How strongly can electrons and light ions of charge 2 bind?

Electrons of charge −1 and mass 1 neutralize ions of charge 2 and mass 50, in three dimensions, with Coulomb forces, in Hartree units. Both are fermions, whose numbers of flavours (spins and valleys, electrons first) are (2, 1), (2, 4), (2, 8), (6, 4) or (8, 4). We bound e, the least energy per ion over all numbers of particles.

The ratios of lower to upper bounds come from the printed numbers, and are rounded up.

Freeze one species, and let the other, with ν flavours and density ρ, move among them. By the Lieb–Thirring inequality its kinetic energy is at least K∫ρ^(5/3), with K = 0.3(6π²/(1.456ν))^(2/3)/m, where the geometric mean mass m is 1 for electrons and 50 for ions. Each step is rounded to the safe side.

Baxter's inequality bounds the whole Coulomb energy by −pΣ1/Dᵢ, Dᵢ being a moving particle's distance to the nearest frozen one, and p = 5 for electrons or 8 for ions. Add and subtract μ for each moving particle. Minimizing over ρ, the well (p/r − μ)₊ around each frozen particle costs at most w/√μ, with w = (π²/2)(0.6/K)^(3/2)p³. So e ≥ −2μ − w/√μ for electrons, and −μ − 2w/√μ for ions.

Flavours | (2, 1) | (2, 4) | (2, 8) | (6, 4) | (8, 4)
electrons move: K | 2.235 | 2.235 | 2.235 | 1.074 | 0.8869
w | 85.81 | 85.81 | 85.81 | 257.6 | 343.3
best μ | 7.72 | 7.72 | 7.72 | 16.1 | 19.5
e ≥ | −46.4 | −46.4 | −46.4 | −96.4 | −117
ions move: K | 0.07095 | 0.02816 | 0.01773 | 0.02816 | 0.02816
w | 62136 | 248495 | 497398 | 248495 | 248495
best μ | 1570 | 3950 | 6280 | 3950 | 3950
e ≥ | −4707 | −11858 | −18834 | −11858 | −11858

Thomas–Fermi theory keeps the screening. By Teller's theorem its molecules lie above their separate atoms. For an atom of charge z, any screened potential zχ(br)/r with χ(0) = 1 gives E ≥ −1.6π(0.6/K)^(3/2)z^(5/2)I/√b − z²bJ/2, with I = ∫χ^(5/2)dy/√y and J = ∫χ′²dy. The best b turns that into −cz^(7/3)/K.

χ(y) | I, a Beta function | J | c ≤
(1 − y)⁴, cut at 1 | B(1/2, 11) = 0.5405 | 16/7 | 2.309
(1 − y)⁵, cut at 1 | B(1/2, 27/2) = 0.4869 | 25/9 | 2.298
(1 + y)^(−1/2) | B(1/2, 3/4) = 2.396 | 1/8 | 2.365
(1 + y)^(−11/2) | B(1/2, 53/4) = 0.4915 | 121/48 | 2.239

By the Lieb–Oxford inequality, exchange and correlation gain at most 1.64∫ρ^(4/3). A share x of the kinetic energy caps that at 1.64²/(4xK) for each moving particle (all for unit charge; moving ions have z = 1/2, and 16 times the energy). So e ≥ −a/(1 − x) − s/x, which at best is −(√a + √s)², with the atoms' a = 11.29/K and s = 1.3448/K for electrons, and 14.22/K and 10.7584/K for ions. Finally, split H = (T₁ + θV) + (T₂ + (1 − θ)V) to use both kinetic energies. Bounds −A and −B go with the coupling's square, so e ≥ −θ²A − (1 − θ)²B, or −AB/(A + B) at best.

Flavours | (2, 1) | (2, 4) | (2, 8) | (6, 4) | (8, 4)
electrons move: a | 5.052 | 5.052 | 5.052 | 10.52 | 12.73
s | 0.6018 | 0.6018 | 0.6018 | 1.253 | 1.517
e ≥ | −9.15 | −9.15 | −9.15 | −19.1 | −23.1
ions move: a | 200.5 | 505.0 | 802.1 | 505.0 | 505.0
s | 151.7 | 382.1 | 606.8 | 382.1 | 382.1
e ≥ | −702 | −1766 | −2805 | −1766 | −1766
electrons' θ, by Teller | 0.99 | 0.995 | 0.997 | 0.99 | 0.99
e ≥, both, by Baxter | −46.0 | −46.3 | −46.3 | −95.7 | −116
e ≥, both, by Teller | −9.04 | −9.11 | −9.13 | −18.9 | −22.9

From above, distant atoms with two electrons in one spherical 1s orbital and the direction-averaged reduced mass 50/51 give e ≤ −2.791. Fermi seas at ion density n give tn^(2/3) − un^(1/3), or −u²/(4t) at best.

Flavours | (2, 1) | (2, 4) | (2, 8) | (6, 4) | (8, 4)
t, kinetic | 9.207 | 9.152 | 9.139 | 4.419 | 3.654
u, exchange | 5.583 | 4.205 | 3.722 | 3.635 | 3.517
e ≤, seas | −0.846 | −0.483 | −0.378 | −0.747 | −0.846
best lower/best upper | 3.24 | 3.27 | 3.28 | 6.78 | 8.21

So the matter is stable, and its binding is known to within a factor that runs from 3.24 to 8.21.